Completing the square for a sech-type well in two-dimensional hyperbolic space

(a) A particle in two-dimensional hyperbolic space of curvature −1 has H = −∇² + V with V = 2 sech²r − 4 sech⁴r − 16 sech⁶r (ħ²/2m = 1), where r is the distance from a fixed point. E₀ is its lowest energy. Bound E₀ from below by factorizing H, and from above by a trial state.
(b) As in (a), with V = 4 sech²r − 4 sech⁴r − 16 sech⁶r.
(c) As in (a), with V = 6 sech²r − 4 sech⁴r − 16 sech⁶r.

Bounds are rounded outwards (lower ones down, upper ones up). Gaps, and the percentages by which bounds miss, come from the rounded numbers as printed.

(a) The ground state has no node, so work among radial states. Here ∇²ψ = ψ″ + ψ′ coth r, with weight sinh r. Put y = sech²r ∈ (0, 1], so that y′ = −2y tanh r, tanh²r = 1 − y and V = 2y − 4y² − 16y³.

For real W(r), integrating ‖ψ′ + Wψ‖² by parts gives H = A†A + U, with A = d/dr + W and U = V + div W − W², where div W = W′ + W coth r. As A†A ≥ 0, E₀ ≥ inf U, and a number lies under U if the difference can be written with no negative term.

With W = ay tanh r, U = (2 − a)y + (−a² + 3a − 4)y² + (a² − 16)y³, and inf U is largest near a = 5.83. For W = 6y tanh r,
  div W = 18y² − 6y and W² = 36y² − 36y³
  U = −4y − 22y² + 20y³
  U + 353/50 = 353/50 − 4y − 22y² + 20y³ = (y − 4/5)²(2 + 20y) + 8(y − 17/20)² ≥ 0
so E₀ ≥ −353/50 = −7.06.

With W = (a + by) tanh r, U = a − a² + (a² − 2ab + a − b + 2)y + (2ab − b² + 3b − 4)y² + (b² − 16)y³, and inf U is largest near a = 2.55 and b = 3.32. For W = (64/25 + 33y/10) tanh r,
  div W = 64/25 − 37y/50 + 99y²/10 and W² = 4096/625 + 6464y/625 − 3003y²/500 − 1089y³/100
  U = −2496/625 − 11353y/1250 + 5953y²/500 − 511y³/100
  U + 157/25 = (1 − y)[(511/100)(y − 1699/2555)² + 1371/51100] ≥ 0
so E₀ ≥ −157/25 = −6.28.

Upper bound. The mean energy of any trial state is at least E₀. The state ψ = (sech r)^a has ⟨yⁿ⁺¹⟩/⟨yⁿ⟩ = (2a + 2n − 1)/(2a + 2n + 1), and kinetic energy 2a²/(2a + 1). So ⟨H⟩ = 2a²/(2a + 1) + 2(2a − 1)/(2a + 1) − 4(2a − 1)/(2a + 3) − 16(2a − 1)/(2a + 5), which has a minimum near a = 4.94, and a = 5 gives E₀ ≤ 50/11 + 18/11 − 36/13 − 48/5 = −4424/715 < −6.187.

So −6.280 ≤ E₀ ≤ −6.187, a gap of 1.4% of the binding energy (6.49 below the continuum at 1/4). Numerically (uncertified) E₀ ≈ −6.2379. On the same scale the lower bounds −7.060 and −6.280 miss it by 13% and 0.65%, and the upper by 0.78%. In the numerical state, and for the last W, ⟨A†A⟩ makes up 3% of E₀ + 157/25 and ⟨U + 157/25⟩ the other 97%.

(b) Put y = sech²r ∈ (0, 1], so that y′ = −2y tanh r, tanh²r = 1 − y and V = 4y − 4y² − 16y³.

With W = ay tanh r, U = (4 − a)y + (−a² + 3a − 4)y² + (a² − 16)y³, and inf U is largest near a = 5.63. For W = (17y/3) tanh r,
  div W = 17y² − 17y/3 and W² = 289y²/9 − 289y³/9
  U = −5y/3 − 172y²/9 + 145y³/9
  U + 27/5 = 27/5 − 5y/3 − 172y²/9 + 145y³/9 = (145/9)y(y − 4/5)² + (20/3)(y − 9/10)² + y/45 ≥ 0
so E₀ ≥ −27/5 = −5.4.

With W = (a + by) tanh r, U = a − a² + (a² − 2ab + a − b + 4)y + (2ab − b² + 3b − 4)y² + (b² − 16)y³, and inf U is largest near a = 2.24 and b = 3.43. For W = (9/4 + 41y/12) tanh r,
  div W = 9/4 − 7y/6 + 41y²/4 and W² = 81/16 + 165y/16 − 533y²/144 − 1681y³/144
  U = −45/16 − 359y/48 + 1433y²/144 − 623y³/144
  U + 14/3 = 89/48 − 359y/48 + 1433y²/144 − 623y³/144 = (1 − y)[(623/144)(y − 405/623)² + 193/7476] ≥ 0
so E₀ ≥ −14/3 > −4.667.

Upper bound. The state ψ = (sech r)^a has ⟨yⁿ⁺¹⟩/⟨yⁿ⟩ = (2a + 2n − 1)/(2a + 2n + 1), and kinetic energy 2a²/(2a + 1). So ⟨H⟩ = 2a²/(2a + 1) + 4(2a − 1)/(2a + 1) − 4(2a − 1)/(2a + 3) − 16(2a − 1)/(2a + 5), which has a minimum near a = 4.68, and a = 5 gives E₀ ≤ 50/11 + 36/11 − 36/13 − 48/5 = −3254/715 < −4.551.

So −4.667 ≤ E₀ ≤ −4.551, a gap of 2.4% of the binding energy (4.87 below the continuum at 1/4). Numerically (uncertified) E₀ ≈ −4.6247. On the same scale the lower bounds −5.400 and −4.667 miss it by 16% and 0.87%, and the upper by 1.5%. In the numerical state, and for the last W, ⟨A†A⟩ makes up 4% of E₀ + 14/3 and ⟨U + 14/3⟩ the other 96%.

(c) Put y = sech²r ∈ (0, 1], so that y′ = −2y tanh r, tanh²r = 1 − y and V = 6y − 4y² − 16y³.

With W = ay tanh r, U = (6 − a)y + (−a² + 3a − 4)y² + (a² − 16)y³, and inf U is largest near a = 5.43. For W = (11y/2) tanh r,
  div W = 33y²/2 − 11y/2 and W² = 121y²/4 − 121y³/4
  U = y/2 − 71y²/4 + 57y³/4
  U + 37/10 = 37/10 + y/2 − 71y²/4 + 57y³/4 = (y − 4/5)²(121/40 + 57y/4) + (81/40)(y − 14/15)² ≥ 0
so E₀ ≥ −37/10 = −3.7.

With W = (a + by) tanh r, U = a − a² + (a² − 2ab + a − b + 6)y + (2ab − b² + 3b − 4)y² + (b² − 16)y³, and inf U is largest near a = 1.89 and b = 3.57. For W = (28/15 + 18y/5) tanh r,
  div W = 28/15 − 26y/15 + 54y²/5 and W² = 784/225 + 448y/45 − 12y²/25 − 324y³/25
  U = −364/225 − 256y/45 + 182y²/25 − 76y³/25
  U + 77/25 = 329/225 − 256y/45 + 182y²/25 − 76y³/25 = (y − 2/3)²(142/45 − 76y/25) + (16/225)(y − 11/12)² ≥ 0
so E₀ ≥ −77/25 = −3.08.

Upper bound. The state ψ = (sech r)^a has ⟨yⁿ⁺¹⟩/⟨yⁿ⟩ = (2a + 2n − 1)/(2a + 2n + 1), and kinetic energy 2a²/(2a + 1). So ⟨H⟩ = 2a²/(2a + 1) + 6(2a − 1)/(2a + 1) − 4(2a − 1)/(2a + 3) − 16(2a − 1)/(2a + 5), which has a minimum near a = 4.39, and a = 4 gives E₀ ≤ 32/9 + 14/3 − 28/11 − 112/13 = −3782/1287 < −2.938.

So −3.080 ≤ E₀ ≤ −2.938, a gap of 4.3% of the binding energy (3.29 below the continuum at 1/4). Numerically (uncertified) E₀ ≈ −3.0369. On the same scale the lower bounds −3.700 and −3.080 miss it by 20% and 1.3%, and the upper by 3.0%. In the numerical state, and for the last W, ⟨A†A⟩ makes up 5% of E₀ + 77/25 and ⟨U + 77/25⟩ the other 95%.